Masses 1, 10, 10 and 10 with charges 1, 1, 1 and 1 in a 3D trap, at coupling 0.2

In the 3D continuum (ħ = 1), with no exchange symmetry imposed,
H = p₁²/2 + p₂²/20 + p₃²/20 + p₄²/20 + r₁²/2 + r₂²/2 + r₃²/2 + r₄²/2 + 0.2/r₁₂ + 0.2/r₁₃ + 0.2/r₁₄ + 0.2/r₂₃ + 0.2/r₂₄ + 0.2/r₃₄.
Bound the lowest energy E.

Final and intermediate bounds are rounded outwards (lower ones down, upper ones up), with their coefficients rounded in the safe direction. Gaps come from the printed bounds.

1. No repulsion. Dropping the positive repulsion leaves independent oscillators, so E ≥ (3/2)(1 + √10/10 + √10/10 + √10/10) ≥ 2.923.

2. Tangents. By convexity in r², g/r ≥ 3g/(2d) − gr²/(2d³):
d = 1.5: 0.2/r₁₂ ≥ 0.2 − 0.060r₁₂²/2
d = 1.5: 0.2/r₁₃ ≥ 0.2 − 0.060r₁₃²/2
d = 1.5: 0.2/r₁₄ ≥ 0.2 − 0.060r₁₄²/2
d = 1.1: 0.2/r₂₃ ≥ 0.2727 − 0.151r₂₃²/2
d = 1.1: 0.2/r₂₄ ≥ 0.2727 − 0.151r₂₄²/2
d = 1.1: 0.2/r₃₄ ≥ 0.2727 − 0.151r₃₄²/2
The potential is then at least 1.4181 + Σ Kᵢⱼrᵢ·rⱼ/2, with K = [0.82, 0.06, 0.06, 0.06; 0.06, 0.638, 0.151, 0.151; 0.06, 0.151, 0.638, 0.151; 0.06, 0.151, 0.151, 0.638].

3. A sum of squares. For symmetric B and the mass matrix M, Σ ‖(∇ⱼ + (Br)ⱼ)ψ‖²/(2mⱼ) ≥ 0 says that the kinetic energy plus r·BM⁻¹Br/2 is at least (3/2)Σ Bᵢᵢ/mᵢ. B = [0.9, 0.05, 0.05, 0.05; 0.05, 2.48, 0.28, 0.28; 0.05, 0.28, 2.48, 0.28; 0.05, 0.28, 0.28, 2.48] leaves
K − BM⁻¹B = [0.00925, −0.0002, −0.0002, −0.0002; −0.0002, 0.00478, 0.00178, 0.00178; −0.0002, 0.00178, 0.00478, 0.00178; −0.0002, 0.00178, 0.00178, 0.00478],
which is diagonally dominant, hence nonnegative. Dropping it, E ≥ 1.4181 + (3/2)(0.9 + 2.48/10 + 2.48/10 + 2.48/10) ≥ 3.884.

4. A Gaussian trial state. In exp(−r·Cr/20), ⟨pᵢ²⟩ = 0.15Cᵢᵢ, and each Cartesian component has the covariance 5C⁻¹. A component of rᵢⱼ has the variance σ² = 5(C⁻¹ᵢᵢ + C⁻¹ⱼⱼ − 2C⁻¹ᵢⱼ), and ⟨1/rᵢⱼ⟩ = √(2/π)/σ. Take C = [9, 1, 1, 1; 1, 24, 3, 3; 1, 3, 24, 3; 1, 3, 3, 24], whose leading minors are 9, 215, 5061, 117747, with C⁻¹ = [13230, −441, −441, −441; −441, 5061, −546, −546; −441, −546, 5061, −546; −441, −546, −546, 5061]/117747.
Kinetic energy: 0.075(9 + 24/10 + 24/10 + 24/10) = 1.215
Trap: (15/2)(13230 + 5061 + 5061 + 5061)/117747 ≤ 1.8098
Repulsion: √(47098.8/π)·(0.2/√19173 + 0.2/√19173 + 0.2/√19173 + 0.2/√11214 + 0.2/√11214 + 0.2/√11214) ≤ 1.2244
So E ≤ 1.215 + 1.8098 + 1.2244 ≤ 4.250.

Result: 3.884 ≤ E ≤ 4.250. The gap is 27.6% of the trial energy's rise above step 1, 1.327.

Second case. With no exchange symmetry imposed,
H = p₁²/2 + p₂²/20 + p₃²/20 + p₄²/20 + r₁²/2 + r₂²/2 + r₃²/2 + r₄²/2 + 0.5/r₁₂ + 0.5/r₁₃ + 0.5/r₁₄ + 0.5/r₂₃ + 0.5/r₂₄ + 0.5/r₃₄.

1. No repulsion. As in the last case.

2. Tangents. By convexity in r², g/r ≥ 3g/(2d) − gr²/(2d³):
d = 1.7: 0.5/r₁₂ ≥ 0.4411 − 0.102r₁₂²/2
d = 1.7: 0.5/r₁₃ ≥ 0.4411 − 0.102r₁₃²/2
d = 1.7: 0.5/r₁₄ ≥ 0.4411 − 0.102r₁₄²/2
d = 1.3: 0.5/r₂₃ ≥ 0.5769 − 0.228r₂₃²/2
d = 1.3: 0.5/r₂₄ ≥ 0.5769 − 0.228r₂₄²/2
d = 1.3: 0.5/r₃₄ ≥ 0.5769 − 0.228r₃₄²/2
The potential is then at least 3.054 + Σ Kᵢⱼrᵢ·rⱼ/2, with K = [0.694, 0.102, 0.102, 0.102; 0.102, 0.442, 0.228, 0.228; 0.102, 0.228, 0.442, 0.228; 0.102, 0.228, 0.228, 0.442].

3. A sum of squares. B = [0.83, 0.09, 0.09, 0.09; 0.09, 1.95, 0.5, 0.5; 0.09, 0.5, 1.95, 0.5; 0.09, 0.5, 0.5, 1.95] leaves
K − BM⁻¹B = [0.00267, 0.00075, 0.00075, 0.00075; 0.00075, 0.00365, −0.0001, −0.0001; 0.00075, −0.0001, 0.00365, −0.0001; 0.00075, −0.0001, −0.0001, 0.00365],
which is diagonally dominant, hence nonnegative. Dropping it, E ≥ 3.054 + (3/2)(0.83 + 1.95/10 + 1.95/10 + 1.95/10) ≥ 5.176.

4. A Gaussian trial state. Take C = [8, 1, 1, 1; 1, 19, 5, 5; 1, 5, 19, 5; 1, 5, 5, 19], whose leading minors are 8, 151, 2660, 44884, with C⁻¹ = [5684, −196, −196, −196; −196, 2660, −546, −546; −196, −546, 2660, −546; −196, −546, −546, 2660]/44884.
Kinetic energy: 0.075(8 + 19/10 + 19/10 + 19/10) = 1.0275
Trap: (15/2)(5684 + 2660 + 2660 + 2660)/44884 ≤ 2.2833
Repulsion: √(17953.6/π)·(0.5/√8736 + 0.5/√8736 + 0.5/√8736 + 0.5/√6412 + 0.5/√6412 + 0.5/√6412) ≤ 2.6294
So E ≤ 1.0275 + 2.2833 + 2.6294 ≤ 5.941.

Result: 5.176 ≤ E ≤ 5.941. The gap is 25.3% of the trial energy's rise above step 1, 3.018.

Third case. With no exchange symmetry imposed,
H = p₁²/2 + p₂²/20 + p₃²/20 + p₄²/20 + r₁²/2 + r₂²/2 + r₃²/2 + r₄²/2 + 1/r₁₂ + 1/r₁₃ + 1/r₁₄ + 1/r₂₃ + 1/r₂₄ + 1/r₃₄.

1. No repulsion. As in the last case.

2. Tangents. By convexity in r², g/r ≥ 3g/(2d) − gr²/(2d³):
d = 1.9: 1/r₁₂ ≥ 0.7894 − 0.146r₁₂²/2
d = 2: 1/r₁₃ ≥ 0.75 − 0.125r₁₃²/2
d = 1.9: 1/r₁₄ ≥ 0.7894 − 0.146r₁₄²/2
d = 1.6: 1/r₂₃ ≥ 0.9375 − 0.245r₂₃²/2
d = 1.6: 1/r₂₄ ≥ 0.9375 − 0.245r₂₄²/2
d = 1.6: 1/r₃₄ ≥ 0.9375 − 0.245r₃₄²/2
The potential is then at least 5.1413 + Σ Kᵢⱼrᵢ·rⱼ/2, with K = [0.583, 0.146, 0.125, 0.146; 0.146, 0.364, 0.245, 0.245; 0.125, 0.245, 0.385, 0.245; 0.146, 0.245, 0.245, 0.364].

3. A sum of squares. B = [0.75, 0.14, 0.12, 0.14; 0.14, 1.64, 0.58, 0.58; 0.12, 0.58, 1.72, 0.58; 0.14, 0.58, 0.58, 1.64] leaves
K − BM⁻¹B = [0.01514, 0.00296, −0.00188, 0.00296; 0.00296, 0.00816, −0.00032, 0.00152; −0.00188, −0.00032, 0.00748, −0.00032; 0.00296, 0.00152, −0.00032, 0.00816],
which is diagonally dominant, hence nonnegative. Dropping it, E ≥ 5.1413 + (3/2)(0.75 + 1.64/10 + 1.72/10 + 1.64/10) ≥ 7.016.

4. A Gaussian trial state. Take C = [7, 2, 1, 2; 2, 15, 6, 5; 1, 6, 17, 6; 2, 5, 6, 15], whose leading minors are 7, 101, 1474, 17680, with C⁻¹ = [2680, −280, 40, −280; −280, 1474, −400, −294; 40, −400, 1320, −400; −280, −294, −400, 1474]/17680.
Kinetic energy: 0.075(7 + 15/10 + 17/10 + 15/10) = 0.8775
Trap: (15/2)(2680 + 1474 + 1320 + 1474)/17680 ≤ 2.9474
Repulsion: √(7072/π)·(1/√4714 + 1/√3920 + 1/√4714 + 1/√3594 + 1/√3536 + 1/√3594) ≤ 4.5206
So E ≤ 0.8775 + 2.9474 + 4.5206 ≤ 8.346.

Result: 7.016 ≤ E ≤ 8.346. The gap is 24.5% of the trial energy's rise above step 1, 5.423.